A wire network of eight cells at flux 1/3 per square

1 2 2 2 3
4 5 2 2 3
6 7 8 2 2

Equal digits mark the unit squares of one cell, and thin wires follow the cells' outlines. With f = 1/3 flux quanta per square, bound the lowest eigenvalue λ of (−i d/ds − a)², where a is the vector potential along a wire and junctions are Kirchhoff. In a superconductor, λ sets the Little–Parks shift of Tc.

Bounds are rounded outwards (lower ones down, upper ones up). Percentages come from the printed bounds.

From the picture's lower left corner, the junctions are at A(1, 3), B(4, 3), C(0, 2), D(1, 2), E(0, 1), F(1, 1), G(2, 1), H(5, 1), I(1, 0), J(2, 0), K(3, 0). A ring of length P whose flux is δ from an integer costs at least (2πδ/P)². Share out each wire's kinetic energy among rings:

cells enclosed | wires | P | flux | level | share | share×level ≥
2 | AB AD BH′ DG GK HK | 14 | 7/3 | π²/441 | 1/4 | 0.0055
3 | BH BH′ | 6 | 2/3 | π²/81 | 1/4 | 0.0304
7 | FG FI GJ IJ | 4 | 1/3 | π²/36 | 1/4 | 0.0685
1, 4 | AC AD CE DF EF | 6 | 2/3 | π²/81 | 1/4 | 0.0304
1, 2, 3 | AB AC BH CD DG GK HK | 16 | 10/3 | π²/576 | 1/4 | 0.0042
2, 3, 5, 8 | AB AD BH DF FG GJ HK JK | 14 | 11/3 | π²/441 | 1/4 | 0.0055
2, 5, 7, 8 | AB AD BH′ DF FI HK IJ JK | 14 | 10/3 | π²/441 | 1/4 | 0.0055
4, 5, 6, 7, 8 | CD CE DG EI GK IJ JK | 10 | 5/3 | π²/225 | 1/2 | 0.0219

No wire's shares may exceed 1 in all, and each wire collects share×level from every ring through it. The phase θ is for later.

wire | cells beside it | ℓ | θ = 2πf∫x dy | share used | cost per probability
AB | 2 | 3 | 0 | 1 | 0.0055 + 0.0042 + 0.0055 + 0.0055 = 0.0207
AC | 1 | 2 | 0 | 1/2 | 0.0304 + 0.0042 = 0.0346
AD | 1, 2 | 1 | −2π/3 | 1 | 0.0055 + 0.0304 + 0.0055 + 0.0055 = 0.0469
BH | 3 | 3 | −20π/3 | 3/4 | 0.0304 + 0.0042 + 0.0055 = 0.0401
BH′ | 2, 3 | 3 | −16π/3 | 3/4 | 0.0055 + 0.0304 + 0.0055 = 0.0414
CD | 1, 4 | 1 | 0 | 3/4 | 0.0042 + 0.0219 = 0.0261
CE | 4 | 1 | 0 | 3/4 | 0.0304 + 0.0219 = 0.0523
DF | 4, 5 | 1 | −2π/3 | 3/4 | 0.0304 + 0.0055 + 0.0055 = 0.0414
DG | 2, 5 | 2 | −4π/3 | 1 | 0.0055 + 0.0042 + 0.0219 = 0.0316
EF | 4, 6 | 1 | 0 | 1/4 | 0.0304
EI | 6 | 2 | 0 | 1/2 | 0.0219
FG | 5, 7 | 1 | 0 | 1/2 | 0.0685 + 0.0055 = 0.0740
FI | 6, 7 | 1 | −2π/3 | 1/2 | 0.0685 + 0.0055 = 0.0740
GJ | 7, 8 | 1 | −4π/3 | 1/2 | 0.0685 + 0.0055 = 0.0740
GK | 2, 8 | 2 | −2π | 1 | 0.0055 + 0.0042 + 0.0219 = 0.0316
HK | 2 | 3 | −10π/3 | 1 | 0.0055 + 0.0042 + 0.0055 + 0.0055 = 0.0207
IJ | 7 | 1 | 0 | 1 | 0.0685 + 0.0055 + 0.0219 = 0.0959
JK | 8 | 1 | 0 | 1 | 0.0055 + 0.0055 + 0.0219 = 0.0329

The cheapest wire bounds the whole, so λ ≥ 0.0207, set by AB and HK. From above, London's trial state has constant modulus. If its phase winds (0, 2, 1, 1, 0, 0, 1, 0) times around the cells, its loop currents 2πj obey Kirchhoff's equations, with lengths as resistances and winding − flux as the source:

4j₁ − j₂ − j₄ = −1/3
−j₁ + 14j₂ − 3j₃ − 2j₅ − 2j₈ = 2 − 7/3
−3j₂ + 6j₃ = 1 − 2/3
−j₁ + 4j₄ − j₅ − j₆ = 1 − 1/3
−2j₂ − j₄ + 4j₅ − j₇ = −1/3
−j₄ + 4j₆ − j₇ = −1/3
−j₅ − j₆ + 4j₇ − j₈ = 1 − 1/3
−2j₂ − j₇ + 4j₈ = −1/3

Thus j ≈ (−0.056008, −0.032854, 0.039129, 0.142157, −0.029229, −0.012802, 0.139967, −0.064768), and Σj×(right side) ≈ 0.2663. Times 4π², over the total length 30, this gives λ ≤ 0.3505. The windings (0, 3, 1, 1, 0, 0, 0, 0) give the next-lowest value, 0.3676.

Solving on each wire gives an exact count. The levels below k² number Σ⌊kℓ/π⌋ plus the negative pivots of the Hermitian matrix with diagonal Σ cot kℓ and off-diagonals −Σexp(iθ)/sin kℓ.

Here every kℓ is below π, so only the pivots count.

k | pivots, A to K | count
0.3624 | 4.29, 1.28, 5.75, 5.71, 4.77, 7.99, 6.35, 0.457, 5.03, 5.41, 0.012 | 0
0.3625 | 4.29, 1.28, 5.75, 5.71, 4.77, 7.99, 6.35, 0.455, 5.03, 5.41, −0.00035 | 1

The count gives 0.131333 ≤ λ ≤ 0.131407. The rings reach 16% of that upper bound, and London's exceeds it by 167%.

The three methods at this and other fields:

flux f | rings' bound, best shares | λ | London's bound | windings
1/12 | 0.0197 | 0.0363 to 0.0364 | 0.0382 | (0, 1, 0, 0, 0, 0, 0, 0)
1/6 | 0.0474 | 0.120 to 0.121 | 0.153 | (0, 2, 0, 0, 0, 0, 0, 0)
1/4 | 0.0485 | 0.190 to 0.191 | 0.322 | (0, 2, 1, 0, 0, 0, 0, 0)
1/3 | 0.0219 | 0.131333 to 0.131407 | 0.351 | (0, 2, 1, 1, 0, 0, 1, 0)
5/12 | 0.0287 | 0.0754 to 0.0755 | 0.310 | (0, 3, 1, 1, 0, 0, 1, 0)
1/2 | 0.0249 | 0.0560 to 0.0561 | 0.345 | (0, 4, 1, 1, 0, 0, 1, 0)